Completing the square for an oscillator with a non-polynomial term in two dimensions

(a) A particle in two dimensions has H = −∇² + V with V = 2r² + 2/(1 + r²)² (ħ²/2m = 1). E₀ is its lowest energy. Bound E₀ from below by factorizing H, and from above by a trial state.
(b) As in (a), with V = 2r² + 6/(1 + r²)².

Bounds are rounded outwards (lower ones down, upper ones up). Gaps, and the percentages by which bounds miss, come from the rounded numbers as printed.

(a) The ground state has no node, so work among radial states. Here ∇²ψ = ψ″ + ψ′/r, with weight r. Put y = 1/(1 + r²) ∈ (0, 1], so that y′ = −2ry², r² = 1/y − 1 and V = 2/y − 2 + 2y².

For real W(r), integrating ‖ψ′ + Wψ‖² by parts gives H = A†A + U, with A = d/dr + W and U = V + div W − W², where div W = W′ + W/r. As A†A ≥ 0, E₀ ≥ inf U, and a number lies under U if the difference can be written with no negative term.

With W = ar, U = (2 − a²)/y + a² + 2a − 2 + 2y², and inf U is largest near a = 1.17. For W = 5r/4,
  div W = 5/2 and W² = 25/(16y) − 25/16
  U = 7/(16y) + 33/16 + 2y²
  y(U − 137/40) = 7/16 − 109y/80 + 2y³ = 2y(y − 1/2)² + 2(y − 149/320)² + 199/51200 ≥ 0
so E₀ ≥ 137/40 = 3.425.

With W = r(a + by), U = (2 − a²)/y + a² − 2ab + 2a − 2 + (2ab − b²)y + (b² + 2b + 2)y², and inf U is largest near a = 1.41 and b = −0.485. For W = r(141/100 − 12y/25),
  div W = 141/50 − 24y²/25 and W² = 19881/(10000y) − 33417/10000 + 198y/125 − 144y²/625
  U = 119/(10000y) + 41617/10000 − 198y/125 + 794y²/625
  y(U − 92/25) = 119/10000 + 4817y/10000 − 198y²/125 + 794y³/625 = (y − 5/8)²(1/250 + 794y/625) + (827/80000 − 191y/20000) ≥ 0
so E₀ ≥ 92/25 = 3.68.

Upper bound. The mean energy of any trial state is at least E₀. The state ψ = y^a has ⟨yⁿ⁺¹⟩/⟨yⁿ⟩ = (2a + n − 1)/(2a + n), and kinetic energy 2a(2a − 1)/(2a + 1). So ⟨H⟩ = 2a(2a − 1)/(2a + 1) + (2a − 1)/(a − 1) − 2 + 2(2a − 1)/(2a + 1), which has a minimum near a = 1.67, and a = 2 gives E₀ ≤ 12/5 + 3 − 2 + 6/5 = 23/5 = 4.6.

A more flexible state does better. Take ψ = (1 − 2y/3)φ with φ = y², so that ψ′/φ = r(4y² − 4y). Averaging over the normalized φ², ⟨yⁿ⁺¹⟩/⟨yⁿ⟩ = (n + 3)/(n + 4), so ⟨1/y⟩ = 3/2, ⟨y⟩ = 3/4, ⟨y²⟩ = 3/5, ⟨y³⟩ = 1/2 and ⟨y⁴⟩ = 3/7. Then
  norm = ⟨1 − 4y/3 + 4y²/9⟩ = 1 − 1 + 4/15 = 4/15
  kinetic = ⟨16y − 48y² + 48y³ − 16y⁴⟩ = 12 − 144/5 + 24 − 48/7 = 12/35
  potential = ⟨2/y − 14/3 + 32y/9 + 10y²/9 − 8y³/3 + 8y⁴/9⟩ = 3 − 14/3 + 8/3 + 2/3 − 4/3 + 8/21 = 5/7
and E₀ ≤ (12/35 + 5/7)/(4/15) = 111/28 < 3.965.

So 3.680 ≤ E₀ ≤ 3.965, a gap of 15% of the zero-point energy (1.96). Numerically (uncertified) E₀ ≈ 3.7442. On the same scale the lower bounds 3.425 and 3.680 miss it by 16% and 3.3%, and the upper bounds 4.600 and 3.965 by 44% and 11%. In the numerical state, and for the last W, ⟨A†A⟩ makes up 1% of E₀ − 92/25 and ⟨U − 92/25⟩ the other 99%.

(b) Put y = 1/(1 + r²) ∈ (0, 1], so that y′ = −2ry², r² = 1/y − 1 and V = 2/y − 2 + 6y².

With W = ar, U = (2 − a²)/y + a² + 2a − 2 + 6y², and inf U is largest near a = 0.879. For W = 7r/8,
  div W = 7/4 and W² = 49/(64y) − 49/64
  U = 79/(64y) + 33/64 + 6y²
  y(U − 22/5) = 79/64 − 1243y/320 + 6y³ = 6y(y − 1/2)² + 6(y − 9/20)² + 31/1600 + y/64 ≥ 0
so E₀ ≥ 22/5 = 4.4.

With W = r(a + by²), U = (2 − a²)/y + a² + 2a − 2 − 2aby + (2ab − 2b + 6)y² + (4b − b²)y³ + b²y⁴, and inf U is largest near a = 1.12 and b = −1.54. For W = r(11/10 − 3y²/2),
  div W = 11/5 + 3y² − 6y³ and W² = 121/(100y) − 121/100 − 33y/10 + 33y²/10 + 9y³/4 − 9y⁴/4
  U = 79/(100y) + 141/100 + 33y/10 + 57y²/10 − 33y³/4 + 9y⁴/4
  y(U − 41/8) = 79/100 − 743y/200 + 33y²/10 + 57y³/10 − 33y⁴/4 + 9y⁵/4 = (y − 5/12)²[(1 − y)[y(33/8 − 9y/4) + 1321/320] + 29/192] + (1/8)(y − 3/5)² + 361/172800 + 349y/230400 ≥ 0
so E₀ ≥ 41/8 > 5.12.

Upper bound. The state ψ = y^a has ⟨yⁿ⁺¹⟩/⟨yⁿ⟩ = (2a + n − 1)/(2a + n), and kinetic energy 2a(2a − 1)/(2a + 1). So ⟨H⟩ = 2a(2a − 1)/(2a + 1) + (2a − 1)/(a − 1) − 2 + 6(2a − 1)/(2a + 1), which has a minimum near a = 1.56, and a = 2 gives E₀ ≤ 12/5 + 3 − 2 + 18/5 = 7.

A more flexible state does better. Take ψ = (1 − 2y/3)φ with φ = y², so that ψ′/φ = r(4y² − 4y). Averaging over the normalized φ², ⟨yⁿ⁺¹⟩/⟨yⁿ⟩ = (n + 3)/(n + 4), so ⟨1/y⟩ = 3/2, ⟨y⟩ = 3/4, ⟨y²⟩ = 3/5, ⟨y³⟩ = 1/2 and ⟨y⁴⟩ = 3/7. Then
  norm = ⟨1 − 4y/3 + 4y²/9⟩ = 1 − 1 + 4/15 = 4/15
  kinetic = ⟨16y − 48y² + 48y³ − 16y⁴⟩ = 12 − 144/5 + 24 − 48/7 = 12/35
  potential = ⟨2/y − 14/3 + 32y/9 + 46y²/9 − 8y³ + 8y⁴/3⟩ = 3 − 14/3 + 8/3 + 46/15 − 4 + 8/7 = 127/105
and E₀ ≤ (12/35 + 127/105)/(4/15) = 163/28 < 5.83.

So 5.12 ≤ E₀ ≤ 5.83, a gap of 38% of the zero-point energy (1.87). Numerically (uncertified) E₀ ≈ 5.318. On the same scale the lower bounds 4.40 and 5.12 miss it by 49% and 11%, and the upper bounds 7.00 and 5.83 by 90% and 27%. In the numerical state, and for the last W, ⟨A†A⟩ makes up 4% of E₀ − 41/8 and ⟨U − 41/8⟩ the other 96%.